A gap by homotopy, when a simple bound is too crude: two C–C π bonds and two lone pairs of difluoroacetylene

Difluoroacetylene (C₂F₂, SMILES FC#CF, with its heavy atoms numbered from the left). It lies in the xy plane. Bond lengths in Å: C2–C3 1.20. We keep 8 electrons in 6 localized RHF/6-31G orbitals, and freeze the other 22. Filled in the mean field: 1 = pz(F1), 2 = p(F4), 3 = πz(C2–C3), 4 = π(C2–C3). Empty: 5 = πx*(C2–C3), 6 = πz*(C2–C3).
H = Σ h_pq E_pq + ½ Σ (pq|rs) (E_pq E_rs − δ_qr E_ps), where E_pq = a†_p↑ a_q↑ + a†_p↓ a_q↓. It is defined by these rounded integrals, in millihartree, with h_pq = h_qp and (pq|rs) = (qp|rs) = (rs|pq). Any others are small, and are set to zero.
h11 = −3018, h22 = −3017, h33 = −2998, h44 = −2991, h55 = −2692, h66 = −2682, h13 = −72, h16 = −26, h24 = −71, h25 = 26, h36 = −6, h45 = 5
(11|11) = 891, (11|22) = 146, (11|33) = 281, (11|44) = 275, (11|55) = 308, (11|66) = 317, (22|22) = 888, (22|33) = 277, (22|44) = 279, (22|55) = 316, (22|66) = 310, (33|33) = 500, (33|44) = 458, (33|55) = 457, (33|66) = 495, (44|44) = 501, (44|55) = 495, (44|66) = 458, (55|55) = 513, (55|66) = 473, (66|66) = 513
(13|13) = 5, (14|14) = 1, (15|15) = 2, (16|16) = 29, (23|23) = 1, (24|24) = 5, (25|25) = 29, (26|26) = 2, (34|34) = 22, (35|35) = 15, (36|36) = 142, (45|45) = 146, (46|46) = 17, (56|56) = 20
(11|13) = 10, (11|16) = −114, (11|24) = −12, (11|25) = −22, (11|36) = 75, (11|45) = 70, (22|13) = −12, (22|16) = 23, (22|24) = 10, (22|25) = 112, (22|36) = −72, (22|45) = −73, (33|13) = −2, (33|16) = 33, (33|24) = −2, (33|25) = −27, (44|13) = −2, (44|16) = 27, (44|24) = −3, (44|25) = −33, (55|13) = −1, (55|16) = 23, (55|24) = −1, (55|25) = −28, (66|13) = −1, (66|16) = 28, (66|24) = −1, (66|25) = −23
(13|24) = −3, (13|25) = −1, (13|36) = 23, (13|45) = 18, (14|35) = 2, (14|46) = 2, (15|34) = 3, (15|56) = 2, (16|24) = 1, (16|36) = −10, (16|45) = −10, (23|35) = −2, (23|46) = −2, (24|36) = −18, (24|45) = −23, (25|36) = −10, (25|45) = −10, (26|34) = −3, (26|56) = −3, (34|56) = 19, (35|46) = 15, (36|45) = 113

The aim is a proved window on the lowest singlet level of one symmetry, starting from an operator below H whose levels can be written down. The exact low levels and their states were computed first, by diagonalization. No proof relies on them, but they were used to pose the problem, and help to choose the symmetry, where to start, which bounds to try or keep and when to stop. A ket such as |222ud0⟩ is the normalized, spin-adapted configuration with those occupations n1, n2, …, where u and d are single electrons that raise and lower the running spin by ½ (Condon–Shortley phases, creators in orbital order). Numbers are shown rounded, so 0.00 need not be exactly zero, and bounds are rounded outwards. Any number whose inputs aren't all shown comes from unrounded values, and a list of the lowest or largest may stop within a tie.

Setting up
Every term of H conserves the parity of n2 + n4 + n5. E₁ ≤ E₂ ≤ … are the levels of H on the 57 singlet configurations of 8 electrons with n2 + n4 + n5 even.
Measure energies from ⟨222200|H|222200⟩ = −14472. The mean field of |222200⟩, F_pq = h_pq + Σ_r n_r [(pq|rr) − ½(pr|rq)], has F11 = −729, F22 = −731, F33 = −494, F44 = −494, F55 = 268, F66 = 288, F13 = −92 and F24 = −92, with the rest at most 1 in size.
The lowest diagonal energies:
  |222200⟩ at 0
  ⟨222ud0|H|222ud0⟩ = F55 − F44 − (44|55) + 2(45|45) = 268 + 494 − 495 + 2·146 = 559 (π → πx*)
  ⟨22u20d|H|22u20d⟩ = F66 − F33 − (33|66) + 2(36|36) = 288 + 494 − 495 + 2·142 = 571 (πz → πz*)
  ⟨220220|H|220220⟩ = 2F55 − 2F33 + (33|33) + (55|55) − 4(33|55) + 2(35|35) = 2·268 + 2·494 + 500 + 513 − 4·457 + 2·15 = 739 (πz² → πx*²)

A trial state for E₁
Let ψ be the normalized lowest state in a trial space of selected configurations, with the mean μ (an upper bound), the residual r = (H − μ)ψ and the variance σ² = |r|². Select |222200⟩. Then μ = 0.0 and σ² = 90100. Adding a configuration f, with residual r and Δ = H_ff − μ, should lower μ by the second-order gain √(Δ²/4 + r²) − Δ/2 ≈ r²/Δ. Each addition cancels its share of σ², but brings new residuals.
Candidates to add:
  |222020⟩ (π² → πx*²): r = 146, Δ = 850, gain 24, share 24%
  |22uudd⟩ (πz π → πx* πz*): r = 170, Δ = 1008, gain 28, share 32%
  |22udud⟩: r = −128, Δ = 772, gain 21, share 18%
  |220202⟩ (πz² → πz*²): r = 142, Δ = 881, gain 22, share 22%
Add them all. Then μ = −65.5 and σ² = 9230. If the first level is E and the second is at least β > μ, then ⟨(H − E)(H − β)⟩ ≥ 0 gives Temple's bound E ≥ μ − σ²/(β − μ), whose last term is the loss.

Dropping every square
For any occupations ν, put ρ_pp = n_p − ν_p and, for p < q, ρ_pq = E_pq + E_qp. With a and b running over these pairs, H = c + Σ u_a ρ_a + W, where W = ½ Σ (a|b) ρ_a ρ_b and u_pq = h_pq + Σ_r [ν_r (pq|rr) − ½(pr|rq)]. Any part of W with a positive definite matrix is a sum of squares and can be dropped, as in Onsager's argument.
Take ν from |222200⟩, so that u_pq = F_pq + ½ Σ_r (ν_r − 1)(pr|rq):
  u11 = −729 + ½(891 + 5 + 1 − 2 − 29) = −296
  u22 = −731 + ½(888 + 1 + 5 − 29 − 2) = −299.5
  u33 = −494 + ½(5 + 1 + 500 + 22 − 15 − 142) = −308.5
  u44 = −494 + ½(1 + 5 + 22 + 501 − 146 − 17) = −311
  u55 = 268 + ½(2 + 29 + 15 + 146 − 513 − 20) = 97.5
  u66 = 288 + ½(29 + 2 + 142 + 17 − 20 − 513) = 116.5
  u16 = 1 + ½(−114 + 23 + 2 − 2 − 28) = −58.5
  u25 = −1 + ½(112 − 2 − 23 + 28 + 3) = 58
  u13 = −83, u24 = −83.5, u45 = −1
There W has the mean ½ Σ (pq|pq)⟨ρ_pq²⟩ = 2 + 29 + 29 + 2 + 15 + 142 + 146 + 17 = 382, so c = −382. The rounded matrix (a|b) is positive definite, by an exact check, once 0.5 is added to each (pq|pq) with p < q. As ρ_pq² ≤ 4, this shows that W ≥ −½·0.5·4·15 = −15. That leaves the one-electron operator 2033 + Σ u_pq E_pq. Rotating the orbitals within each symmetry to diagonalize u turns its diagonal into −224.3, −227.1, −388.7, −392.1, 106.2 and 124.9. The lowest fillings in this sector:
  222200, one singlet: 2033 − 2·224.26 − 2·227.1 − 2·388.7 − 2·392.1 = −431.3
  212210, one singlet: −431.3 + 227.1 + 106.2 = −98.0
  122201, one singlet: −431.3 + 224.3 + 124.9 = −82.1
  222110, one singlet: −431.3 + 392.1 + 106.2 = 67.0
  221201, one singlet: −431.3 + 388.7 + 124.9 = 82.3
  022220, one singlet: −431.3 + 2·224.26 + 2·106.2 = 229.6
  202220, one singlet: −431.3 + 2·227.1 + 2·106.2 = 235.3
So E₁ ≥ −432, E₂ ≥ −98, E₅ ≥ 82 and E₆ ≥ 229. With β = −98, which isn't above μ, there's no bound yet.

Putting the squares back gradually
Call that one-electron operator B. As V = H − B ≥ 0, every level of H(s) = B + sV rises with s. So start from a level of B that is high enough, and raise s, so that the level below rises towards it. A lower bound on that level there holds for all larger s, which leaves one level fewer to follow (Goerisch's and Plum's homotopy).
The eigenvalues θ₁ ≤ θ₂ ≤ … of H in a trial space of selected configurations (Ritz values) bound the levels from above. Their unit vectors φ_k, with the largest coefficient positive, have residuals r_k = (H − θ_k)φ_k outside that space. Lehmann's bound is Temple's for m states at once. If level m + 1 is at least β > θ_m, then levels 1 to m are at least the eigenvalues, in order, of the matrix L_kl = θ_k δ_kl − r_k·r_l/√((β − θ_k)(β − θ_l)). For every s, select the 45 configurations with at most three electrons moved from |222200⟩. Each bound is L's top eigenvalue. At each stage, scan all the remaining s up to 1, in steps of 0.02, and take the one with the highest bound plus 15s, which favours long steps. The rows show that s, up to two others near it and the one nearest the estimate. The homotopy was run from each of B's levels 3 to 8, in each of two trial spaces. The run below was picked, among those of at most four stages that raise s at least twice, for a wide gap at a low cost.
At s = 0, θ₅ = 82 belongs to 0.70|22u20d⟩ + 0.66|u2220d⟩ + …, in which ⟨V⟩ = 726. So it should reach β = 229 near s = 147/726 = 0.20. From the scan:
  s = 0.06: θ₅ = 125.7, L55 = 125.68 − 13.7/103 = 125.5, level 5 ≥ 125
  s = 0.16: θ₅ = 196.0, L55 = 195.963 − 76.5/33.04 = 193.65, level 5 ≥ 193
  s = 0.18: θ₅ = 209.7, L55 = 209.68 − 99.1/19.3 = 204.5, level 5 ≥ 204
  s = 0.2: θ₅ = 223.3, L55 = 223.28 − 125/5.72 = 201.4, the other entries lift the top eigenvalue to 202.8, level 5 ≥ 202
Take s = 0.18, so E₅ ≥ 204.
At s = 0.18, θ₄ = 188 belongs to 0.71|2u22d0⟩ + 0.54|222ud0⟩ + …, in which ⟨V⟩ = 644. So it should reach β = 204 near s = 0.18 + 16/644 = 0.20. From the scan:
  s = 0.18: θ₄ = 188.4, L44 = 188.4 − 46.4/15.6 = 185.4, level 4 ≥ 185
  s = 0.2: θ₄ = 201.2, L44 = 201.235 − 57.7/2.765 = 180.4, level 4 ≥ 180
Take s = 0.18, so E₄ ≥ 185.
At s = 0.18, θ₃ = 61 belongs to 0.58|22u20d⟩ − 0.53|u2220d⟩ + …, in which ⟨V⟩ = 773. So it should reach β = 185 near s = 0.18 + 124/773 = 0.34. From the scan:
  s = 0.28: θ₃ = 136.5, L33 = 136.5 − 45.1/48.5 = 135.6, level 3 ≥ 135
  s = 0.34: θ₃ = 179.7, L33 = 179.67 − 44.9/5.33 = 171.2, level 3 ≥ 171
  s = 0.36: θ₃ = 193.8, too far
Take s = 0.34, so E₃ ≥ 171.
At s = 0.34, θ₂ = 81 belongs to 0.66|222ud0⟩ − 0.58|22u20d⟩ + …, in which ⟨V⟩ = 428. So it should reach β = 171 near s = 0.34 + 90/428 = 0.55. From the scan:
  s = 0.48: θ₂ = 138.5, L22 = 138.45 − 50.0/32.55 = 136.9, level 2 ≥ 136
  s = 0.54: θ₂ = 162.0, L22 = 161.97 − 54.3/9.03 = 155.96, level 2 ≥ 155
  s = 0.56: θ₂ = 169.7, L22 = 169.69 − 55.4/1.31 = 127.4, level 2 ≥ 127
  s = 0.58: θ₂ = 177.4, too far
Take s = 0.54, so E₂ ≥ 155.

Closing the window on E₁
With β = 155, E₁ ≥ −65.5 − 9230/220.5 = −108. From here, aim for a window of at most 10 on E₁.

Improving the trial state for E₁
The largest |r| are 64 on |220022⟩, 28 on |022202⟩ and 28 on |202220⟩. Totals above each cut:
  above 50: one configuration, gain 2.2, share 44%
  above 20: seven configurations, gain 4.7, share 85%
  above 10: 11 configurations, gain 5.7, share 96%
  above 5: 16 configurations, gain 6.0, share 99%
This step's goal is to bring the window on E₁ below 9.2. Of the cuts on |r| that were tried (50, 30, 20 and 10), take the highest that meets the goal. Add all above 20, which takes the trial space from five to 12 configurations. Then μ = −70.3 and σ² = 1360. So E₁ ≥ −70.29 − 1360/225 = −76.4.

Result
So E₁ lies in [−76.4, −70.2], a window of 6.2. Diagonalization gives E₁ = −71.51 and E₂ = 329 (computed).

A second case: one C≡C bond of difluoroacetylene with its C2–C3–F4 angle at 180°

Difluoroacetylene (C₂F₂, SMILES FC#CF, with its heavy atoms numbered from the left), with its C2–C3–F4 angle set to 180°. It lies in the xy plane. Bond lengths in Å: C2–C3 1.20. We keep 6 electrons in 6 localized RHF/6-31G* orbitals, and freeze the other 24. Filled in the mean field: 1 = σ(C2–C3), 2 = πz(C2–C3), 3 = π(C2–C3). Empty: 4 = π*(C2–C3), 5 = πz*(C2–C3), 6 = σ*(C2–C3).
Now H has these integrals:
h11 = −3887, h22 = −2920, h33 = −2916, h44 = −2476, h55 = −2471, h66 = −2194, h13 = 26, h14 = 41, h16 = −2, h25 = −3, h34 = 2, h36 = −29, h46 = −36
(11|11) = 753, (11|22) = 563, (11|33) = 561, (11|44) = 532, (11|55) = 533, (11|66) = 713, (22|22) = 507, (22|33) = 464, (22|44) = 459, (22|55) = 495, (22|66) = 557, (33|33) = 507, (33|44) = 495, (33|55) = 459, (33|66) = 555, (44|44) = 513, (44|55) = 473, (44|66) = 553, (55|55) = 513, (55|66) = 554, (66|66) = 728
(12|12) = 91, (13|13) = 90, (14|14) = 31, (15|15) = 31, (16|16) = 129, (23|23) = 21, (24|24) = 14, (25|25) = 135, (26|26) = 35, (34|34) = 137, (35|35) = 15, (36|36) = 35, (45|45) = 20, (46|46) = 47, (56|56) = 47
(11|13) = −12, (11|14) = −14, (11|16) = −1, (11|25) = −1, (11|34) = −2, (11|36) = 9, (11|46) = 6, (22|13) = −5, (22|14) = −6, (22|16) = −1, (22|25) = −2, (22|34) = −2, (22|36) = 5, (22|46) = 4, (33|13) = −2, (33|14) = 1, (33|16) = 3, (33|25) = 4, (33|34) = 5, (33|36) = 10, (33|46) = 5, (44|13) = 3, (44|16) = −4, (44|25) = −3, (44|34) = −3, (44|36) = 5, (44|46) = 8, (55|13) = −4, (55|14) = −4, (55|16) = 1, (55|25) = 2, (55|34) = 2, (55|36) = 4, (55|46) = 3, (66|13) = −8, (66|14) = −13, (66|16) = 1, (66|25) = 1, (66|36) = 6, (66|46) = 6
(12|23) = 1, (12|26) = −1, (12|35) = 7, (12|45) = 4, (12|56) = 59, (13|14) = −1, (13|16) = 8, (13|25) = 9, (13|34) = 17, (13|46) = 57, (14|16) = 3, (14|25) = 4, (14|34) = 7, (14|36) = 30, (14|46) = −3, (15|23) = 4, (15|24) = 2, (15|26) = 31, (15|35) = 2, (15|45) = 2, (16|25) = 101, (16|34) = 100, (16|36) = −3, (16|46) = −9, (23|26) = 3, (23|35) = 1, (23|45) = 18, (23|56) = 1, (24|26) = 2, (24|35) = 14, (25|34) = 107, (25|36) = −3, (25|46) = −9, (26|35) = 1, (34|36) = −1, (34|46) = −5, (35|45) = 1, (35|56) = 5, (45|56) = 2

The aim is a proved window on the lowest singlet level of one symmetry, starting from an operator below H whose levels can be written down. Again the exact levels and states were used to pose the problem, and help to choose the symmetry, where to start, which bounds to try or keep and when to stop.

Setting up
Every term of H conserves the parity of n2 + n5. E₁ ≤ E₂ ≤ … are the levels of H on the 95 singlet configurations of 6 electrons with n2 + n5 even.
Measure energies from ⟨222000|H|222000⟩ = 2h11 + 2h22 + 2h33 + (11|11) + (22|22) + (33|33) + 4(11|22) + 4(11|33) + 4(22|33) − 2(12|12) − 2(13|13) − 2(23|23) = −2·3887 − 2·2920 − 2·2916 + 753 + 507 + 507 + 4·563 + 4·561 + 4·464 − 2·91 − 2·90 − 2·21 = −11731. The mean field of |222000⟩ has F11 = −1067, F22 = −471, F33 = −470, F44 = 314, F55 = 322, F66 = 1257 and F46 = −10, with the rest at most 2 in size.
The lowest diagonal energies:
  |222000⟩ at 0
  ⟨22ud00|H|22ud00⟩ = F44 − F33 − (33|44) + 2(34|34) = 314 + 470 − 495 + 2·137 = 563 (π → π*)
  ⟨2u20d0|H|2u20d0⟩ = F55 − F22 − (22|55) + 2(25|25) = 322 + 471 − 495 + 2·135 = 568 (πz → πz*)
  |202200⟩ at 782, |2udud0⟩ at 797.5, |220020⟩ at 798

A trial state for E₁
Select |222000⟩. Then μ = 0.0 and σ² = 163000.
Candidates to add:
  |220200⟩ (π² → π*²): r = 137, Δ = 882, gain 21, share 12%
  |2uudd0⟩ (πz π → π* πz*): r = 161, Δ = 1016.5, gain 25, share 16%
  |2udud0⟩: r = −121, Δ = 797.5, gain 18, share 9%
  |202020⟩ (πz² → πz*²): r = 135, Δ = 896, gain 20, share 11%
  |u2ud0d⟩ (σ π → π* σ*): r = 121, Δ = 2288, gain 6.4, share 9%
  |u2du0d⟩: r = −130, Δ = 2230, gain 7.6, share 10%
  |uu20dd⟩ (σ πz → πz* σ*): r = 121, Δ = 2293, gain 6.4, share 9%
  |ud20ud⟩: r = −132, Δ = 2239, gain 7.8, share 11%
  |022002⟩ (σ² → σ*²): r = 129, Δ = 3535, gain 4.7, share 10%
Add all but |u2ud0d⟩, |uu20dd⟩ and |022002⟩, the best six of these for μ. Then μ = −71.7 and σ² = 39600. Choosing by share gives μ = −68.1, σ² = 28100.

Dropping every square
Take ν from |222000⟩, so that u_pq = F_pq + ½ Σ_r (ν_r − 1)(pr|rq):
  u11 = −1067 + ½(753 + 91 + 90 − 31 − 31 − 129) = −695.5
  u22 = −471 + ½(91 + 507 + 21 − 14 − 135 − 35) = −253.5
  u33 = −470 + ½(90 + 21 + 507 − 137 − 15 − 35) = −254.5
  u44 = 314 + ½(31 + 14 + 137 − 513 − 20 − 47) = 115
  u55 = 322 + ½(31 + 135 + 15 − 20 − 513 − 47) = 122.5
  u66 = 1257 + ½(129 + 35 + 35 − 47 − 47 − 728) = 945.5
  u13 = −8.5, u14 = 5, u16 = 2, u25 = −1.5, u34 = 3, u36 = 5.5, u46 = −16
There W has the mean ½ Σ (pq|pq)⟨ρ_pq²⟩ = 31 + 31 + 129 + 14 + 135 + 35 + 137 + 15 + 35 = 562, so c = −562. The matrix (a|b) is positive definite, by an exact check, so W ≥ 0. That leaves the one-electron operator 1845 + Σ u_pq E_pq. Rotating the orbitals within each symmetry to diagonalize u turns its diagonal into −695.7, −253.5, −254.4, 114.7, 122.5 and 945.8. The lowest fillings in this sector:
  222000, one singlet: 1845 − 2·695.7 − 2·253.5 − 2·254.4 = −562.2
  221100, one singlet: −562.18 + 254.385 + 114.75 = −193.045
  212010, one singlet: −562.2 + 253.5 + 122.5 = −186.2
  202200, one singlet: −562.2 + 2·253.5 + 2·114.75 = 174.3
  220200, one singlet: −562.2 + 2·254.4 + 2·114.75 = 176.1
So E₁ ≥ −563, E₂ ≥ −194, E₃ ≥ −187 and E₄ ≥ 174. With β = −194, which isn't above μ, there's no bound yet.

Putting the squares back gradually
For every s, select the 64 configurations with at most three electrons moved from |222000⟩. The homotopy was run from each of B's levels 3 to 8, in each of three trial spaces. The run below was picked, among those of at most four stages that raise s at least twice, for a wide gap at a low cost.
At s = 0, θ₃ = −186 belongs to 1.00|2u20d0⟩ − 0.01|2uudd0⟩ + …, in which ⟨V⟩ = 754. So it should reach β = 174 near s = 360/754 = 0.48. From the scan:
  s = 0.32: θ₃ = 93.6, L33 = 93.6 − 269/80.4 = 90.25, level 3 ≥ 90
  s = 0.38: θ₃ = 142.7, L33 = 142.7 − 501/31.3 = 126.7, level 3 ≥ 126
  s = 0.42: θ₃ = 174.9, too far
  s = 0.48: θ₃ = 222.4, too far
Take s = 0.38, so E₃ ≥ 126.
At s = 0.38, θ₂ = 19 belongs to 0.72|22ud00⟩ − 0.69|2u20d0⟩ + …, in which ⟨V⟩ = 541. So it should reach β = 126 near s = 0.38 + 107/541 = 0.58. From the scan:
  s = 0.44: θ₂ = 51.5, L22 = 51.45 − 23.1/74.55 = 51.1, level 2 ≥ 51
  s = 0.54: θ₂ = 105.1, L22 = 105.1 − 47.4/20.9 = 102.8, level 2 ≥ 102
  s = 0.56: θ₂ = 115.8, L22 = 115.8 − 53.8/10.2 = 110.5, level 2 ≥ 110
  s = 0.58: θ₂ = 126.4, too far
Take s = 0.56, so E₂ ≥ 110.

Closing the window on E₁
With β = 110, E₁ ≥ −71.7 − 39600/182 = −290. From here, aim for a window of at most 2 on E₁.

Improving the trial state for E₁
The largest |r| are 127 on |022002⟩, 68 on |uu20dd⟩ and 68 on |u2ud0d⟩. Totals above each cut:
  above 30: 10 configurations, gain 13, share 91%
  above 20: 14 configurations, gain 13, share 96%
  above 10: 19 configurations, gain 14, share 99.2%
  above 3: 33 configurations, gain 14, share 99.8%
This step's goal is to bring the window on E₁ below 1.8. Of the cuts on |r| that were tried (100, 50, 30, 20, 10 and 5), take the highest that meets the goal. Add all above 5, and then any whose new residuals are above it, which takes the trial space from seven to 32 configurations. Then μ = −85.09 and σ² = 238. So E₁ ≥ −85.086 − 238/195 = −86.31.

Result
So E₁ lies in [−86.31, −85.08], a window of 1.23. Diagonalization gives E₁ = −85.201 and E₂ = 347 (computed).